A one-dimensional cluster ABC with contact forces

The real line holds one particle A of mass 1, one particle B of mass 5 and a fixed centre C. H = Σpᵢ²/2mᵢ + Σgᵢⱼδ(xᵢ − xⱼ) over three pairs (ħ = 1), where g(AB) = −3, g(AC) = −2 and g(BC) = −1. Is ABC stable, and where is the bottom E of its spectrum?

Decimal bounds, including those on the margin of stability, are rounded outwards (lower ones down, upper ones up). Percentages come from the printed bounds.

A pair of reduced mass μ has the cusp exp(−κ|x|), with κ = −μg: κ(AB) = 3 × 5/6 = 5/2, κ(AC) = 2 × 1 = 2 and κ(BC) = 1 × 5 = 5. So AB is bound at −½ × 5/2 × 3 = −15/4, AC is bound at −½ × 2 × 2 = −2 and BC is bound at −½ × 5 × 1 = −5/2.

Share each particle's kinetic energy equally among its attractive pairs (two for A, two for B), which then have reduced masses μ(AB) = 5/3, μ(AC) = 2 and μ(BC) = 10. That gives E ≥ −Σμg²/2 = −33/2 = −16.5000.

Barta: E is at least the least Hψ/ψ of any positive ψ. The product ψ of the three cusps cancels every δ, and decays in each gap at the rate a = Σκ of the pairs spanning it. With vᵢ = −∂ᵢ ln ψ/mᵢ, the three orderings up to reflection have
ordering | a | v | Hψ/ψ = −Σ½mv² | probability
ABC | 9/2, 7 | −9/2, −1/2, 0 | −81/8 − 5/8 = −43/4 | 15/38
ACB | 9/2, 15/2 | −9/2, 0, 3/2 | −81/8 − 45/8 = −63/4 | 7/19
BAC | 15/2, 7 | −3/2, 1/2, 0 | −45/8 − 1/8 = −23/4 | 9/38
The least value, in ACB, proves E ≥ −63/4 = −15.7500. The probabilities go as 1/Πa, and averaging gives E ≤ −867/76 ≤ −11.4078.

The v need not be a gradient. Squaring ∂ᵢ + mᵢvᵢ proves E ≥ −max Σ½mv² whenever the separation speeds of two neighbours, before and after their exchange, add up to at least −2g: 6 for AB, 4 for AC and 2 for BC. The centre C keeps v = 0. The optimum rounds to this, with v reversed and negated in mirror images.
ordering | v | Σ½mv²
ABC | −4.63, −0.68, 0 | 11.87445
ACB | −3.87, 0, 1.32 | 11.84445
BAC | −2.18, −0.13, 0 | 11.88945
In ACB, for instance, AC has 3.87 + 0.13 = 4 with CAB and CB has 1.32 + 0.68 = 2 with ABC. Hence E ≥ −11.88945.

For an upper bound, let the rate in a gap depend freely on the two groups that it separates: a = 4.3 for A–BC, 8 for B–AC and 8 for C–AB.
ordering | probability | v | Σ½mv² | contacts Σga
ABC | 0.3941 | −4.3, −0.74, 0 | 10.61 | −12.9 − 8 = −20.9
ACB | 0.3941 | −4.3, 0, 1.6 | 15.65 | −8.6 − 8 = −16.6
BAC | 0.2118 | −1.6, 0, 0 | 6.400 | −24 − 16 = −40
The unrounded entries give E ≤ −11.5471, and sums of 3, 8 and 24 such functions give −11.5806, −11.6447 and −11.6610 (0.72 s).

Against E ≤ −11.6610, relative gaps are 41% for shared kinetic energy, 35% for Barta and 1.7% for the unrounded v, whose bound is −11.8631 (8 ms). Uncertified, the optimum's multipliers (and the trial state) give probability 0.460 (0.424) to ACB, 0.379 (0.379) to ABC and 0.161 (0.197) to BAC, while ⟨δ⟩ is 3.51 (3.41) for AB, 3.55 (3.40) for AC and 6.08 (6.28) for BC.

Thresholds are −15/4 for C + AB, −5/2 for A + BC and −2 for B + AC. So ABC is stable, by at least 7.9110 and at most 8.1131, against C + AB.